Weighted clusters for the mixed-spin (1/2, 1) XY model on a partly bond-decorated martini lattice, J = (1, 1), Δ = 0

Spins 1/2 (A and B sites) and 1 (C sites) sit on the infinite martini lattice with an extra site on each bond of one kind. Its 2D cell has seven sites (A1 to A3, B, C1 to C3), and B(0,−1) is B shifted by (0,−1) cells. Each cell's nine bonds form two symmetry classes:
class 1, J₁ = 1: A1–C1, A1–C2, A2–C1, A2–C3, A3–C2, A3–C3 (making hexagons)
class 2, J₂ = 1: A1–B(0,−1), A2–B, A3–B(−1,0) (original bonds, making three-arm stars)
H = Σ J (SˣᵢSˣⱼ + SʸᵢSʸⱼ + Δ SᶻᵢSᶻⱼ) counts each bond once, with Δ = 0 and ħ = 1. Bound the ground-state energy per site, e.

Bounds are rounded outwards (lower ones down, upper ones up), and the levels in the term-by-term sum down. Unless stated otherwise, gaps and percentages come from the printed numbers.

Let t₁, t₂ be the means of ⟨SˣSˣ + SʸSʸ⟩ over each class and z₁, z₂ those of ⟨SᶻSᶻ⟩ over each class. Then e = (6/7)t₁ + (3/7)t₂. One bond splits by its total Sᶻ, with levels ±√0.5, 0 in class 1; −0.5, 0.5, 0 in class 2. Term by term, e ≥ −(6/7) × 0.7072 − (3/7) × 0.5 > −0.8205.

Any state bounds e from above. These repeat a unit along the given cell vectors, perhaps with commuting or disjoint gates on top, so that interval arithmetic can evaluate them on the infinite lattice.
optimized unit | repeated by | e ≤
seven unentangled spins | (1,0) (0,1) | −0.5357
seven spins with 9 commuting gates exp(−iθSᶻSᶻ), one a bond, in local axes | (1,0) (0,1) | −0.5867
one 7-site cluster | (1,0) (0,1) | −0.5896
two 7-site clusters joined by two 4-site gates | (1,0) (1,−2) | −0.5963

For Anderson's cluster bound, spread one cell's total couplings, 6 for t₁, 3 for t₂, 0 for z₁ and 0 for z₂, over the matching terms in a cluster, to make an operator W. Averaged over its symmetry copies, ⟨W⟩ = 7e in the ground state, so e ≥ λ/7 for its lowest eigenvalue λ. The weights can be tuned, and other terms added with weights that cancel over equivalent places, since neither changes that average. These are six of 45 clusters tried with tuned weights, each the best trade-off of bound and simplicity in its size range, except IV, picked as a weaker contrast:
I, A1 with its three neighbours: A1, B(0,−1), C1, C2
II, A1 with its three neighbours and two further sites: A1, B(0,−1), C1, C2, A2, A3
III, A1 with its three neighbours and four further sites: A1, B(0,−1), C1, C2, A2, A3, A2(0,−1), A3(1,−1)
IV, C1 with its two neighbours and six further sites: C1, A1, A2, B, B(0,−1), A3(1,0), A3(1,−1), A1(0,1), A2(0,−1)
V, A1 with two of its three neighbours and seven further sites: A1, C1, C2, A2, A3, C3, B, B(−1,0), A2(−1,0), A3(1,0)
VI, A1 with its three neighbours and nine further sites: A1, B(0,−1), C1, C2, A2, A3, C3, A2(0,−1), A3(1,−1), B, B(−1,0), A2(−1,0), A3(1,0)

The table has certified lower bounds on e, with the number of free weights in brackets. The gap is from a row's best bound to the best trial state's energy, relative to that energy's magnitude, 0.5963.
cluster | sites | bonds by class | equal weights | tuned weights | added one- and two-site terms | added three-site terms | gap | seconds
I | 4 | 2+1 | −0.6429 | none free | none free | none free | 7.8% | <0.1
II | 6 | 4+1 | −0.6677 | −0.6289 (2) | −0.6248 (4) | −0.6248 (6) | 4.8% | 0.4
III | 8 | 4+3 | −0.6608 | −0.6211 (4) | −0.6183 (8) | −0.6183 (10) | 3.7% | 0.8
IV | 9 | 2+6 | −0.7130 | −0.6726 (4) | −0.6708 (8) | none free | 12% | 0.6
V | 10 | 6+4 | −0.6332 | −0.6123 (6) | −0.6112 (18) | −0.6112 (52) | 2.5% | 5
VI | 13 | 6+7 | −0.6291 | −0.6086 (10) | −0.6068 (48) | not run | 1.8% | 53
On VI, tuned weights close 63% of the gap from −0.6291 and added one- and two-site terms 5.5%. The 8 sites of III beat the 9 of IV by 0.0525.

Number the sites of V from 1 to 10. Each row's terms share its weight evenly.
for | terms | equal weight | mean in a ground state of that W | tuned weight
t₁ | 1–2, 1–3 | 2 | −0.587 | 0.3
t₁ | 2–4, 3–5 | 2 | −0.578 | 2.1
t₁ | 4–6, 5–6 | 2 | −0.578 | 3.6
t₂ | 4–7, 5–8 | 1.5 | −0.191 | 2.3
t₂ | 7–10, 8–9 | 1.5 | −0.441 | 0.7
z₁ | 1–2, 1–3 | 0 | −0.116 | 0.2
z₁ | 2–4, 3–5 | 0 | −0.105 | 0.4
z₁ | 4–6, 5–6 | 0 | −0.105 | −0.6
z₂ | 4–7, 5–8 | 0 | −0.023 | 0.4
z₂ | 7–10, 8–9 | 0 | −0.192 | −0.4
Equal weights let t₂ be −0.441 on 7–10 but −0.191 on the equivalent 4–7. Tuning gives these two terms the weights 0.35 and 1.2, and both means become −0.286 in a mixture of the tuned W's lowest states. For total Sᶻ = 1/2, 3/2, 5/2, 7/2, 9/2, W's lowest levels are −4.2857, −4.2185, −4.0485, −3.7278, −3.1952, and no other sector goes below the least of them. With these rounded weights, interval Cholesky factorization proves W ≥ −4.2857, so e ≥ −0.6123.

That optimum still tells apart operators that the lattice makes equivalent. Added terms equalize the sets (a), (b) and (c) in turn, each the best of up to four tried, using three of the twelve further free weights.
set | added terms | mean just before its turn | weight
(a) | SˣSˣ + SʸSʸ on 2–3 | 0.992 | −0.1
(a) | SˣSˣ + SʸSʸ on 2–6, 3–6 | 1.031 | 0.1
(b) | SˣSˣ + SʸSʸ on 2–7, 3–8 | 0.533 | 0.5
(b) | SˣSˣ + SʸSʸ on 6–7, 6–8 | 0.515 | −0.5
(c) | Sᶻ₂Sᶻ₇, Sᶻ₃Sᶻ₈ | −0.037 | 0.4
(c) | Sᶻ₆Sᶻ₇, Sᶻ₆Sᶻ₈ | −0.042 | −0.4
The ten earlier weights are now 0.1, 2.6, 3.3, 2.3, 0.7, 0.2, 0, −0.2, 0.4, −0.4. With this rounding, W ≥ −4.2808, so e ≥ −0.6116, a gain of 0.0007. With unrounded weights, the three steps bring 57%, 25% and 18% of the gain. The table's −0.6112 comes from a separate certificate, with all 18 free weights tuned to seven decimals.

The best lower bound is the table's entry for VI with added one- and two-site terms, whose certificate isn't printed. So −0.6068 ≤ e ≤ −0.5963, which is 0.0606 to 0.0711 below the unentangled state's −0.5357. Quantum Monte Carlo on 1008 sites at temperature 1/20 gives an uncertified −0.5979 ± 0.0002, 85% of the way from the lower bound to the upper.
uncertified mean | optimum of cluster VI | best trial state | difference × coefficient in e
t₁ | −0.5703 | −0.5697 | 0.0005
t₂ | −0.2752 | −0.2521 | 0.0099
z₁ | −0.0958 | −0.0947 | 0.0000
z₂ | −0.0426 | −0.0360 | 0.0000
The last column adds up to 0.0104, which differs from cluster VI's gap of 0.0105 owing to rounding.

Retuning cluster V, without added terms, at other values of Δ gives these bounds, beside its uncertified means:
Δ | e ≥ | t₁ | t₂ | z₁ | z₂
−0.6 | −0.5589 | −0.56 | −0.28 | −0.07 | −0.03
−0.4 | −0.5746 | −0.57 | −0.28 | −0.08 | −0.04
−0.2 | −0.5925 | −0.57 | −0.29 | −0.09 | −0.05
0.2 | −0.6338 | −0.57 | −0.29 | −0.10 | −0.05
0.4 | −0.6569 | −0.57 | −0.28 | −0.11 | −0.06
0.8 | −0.7090 | −0.55 | −0.28 | −0.13 | −0.07
Used as a trial state at another Δ, the original ground state has energy e + ((6/7)z₁ + (3/7)z₂)(Δ), which can't be below that row's bound. Since e ≤ −0.5963, Δ = 0.8 gives (6/7)z₁ + (3/7)z₂ ≥ (−0.7090 + 0.5963)/0.8 ≥ −0.141 and Δ = −0.6 gives (6/7)z₁ + (3/7)z₂ ≤ (−0.5589 + 0.5963)/(−0.6) ≤ −0.062.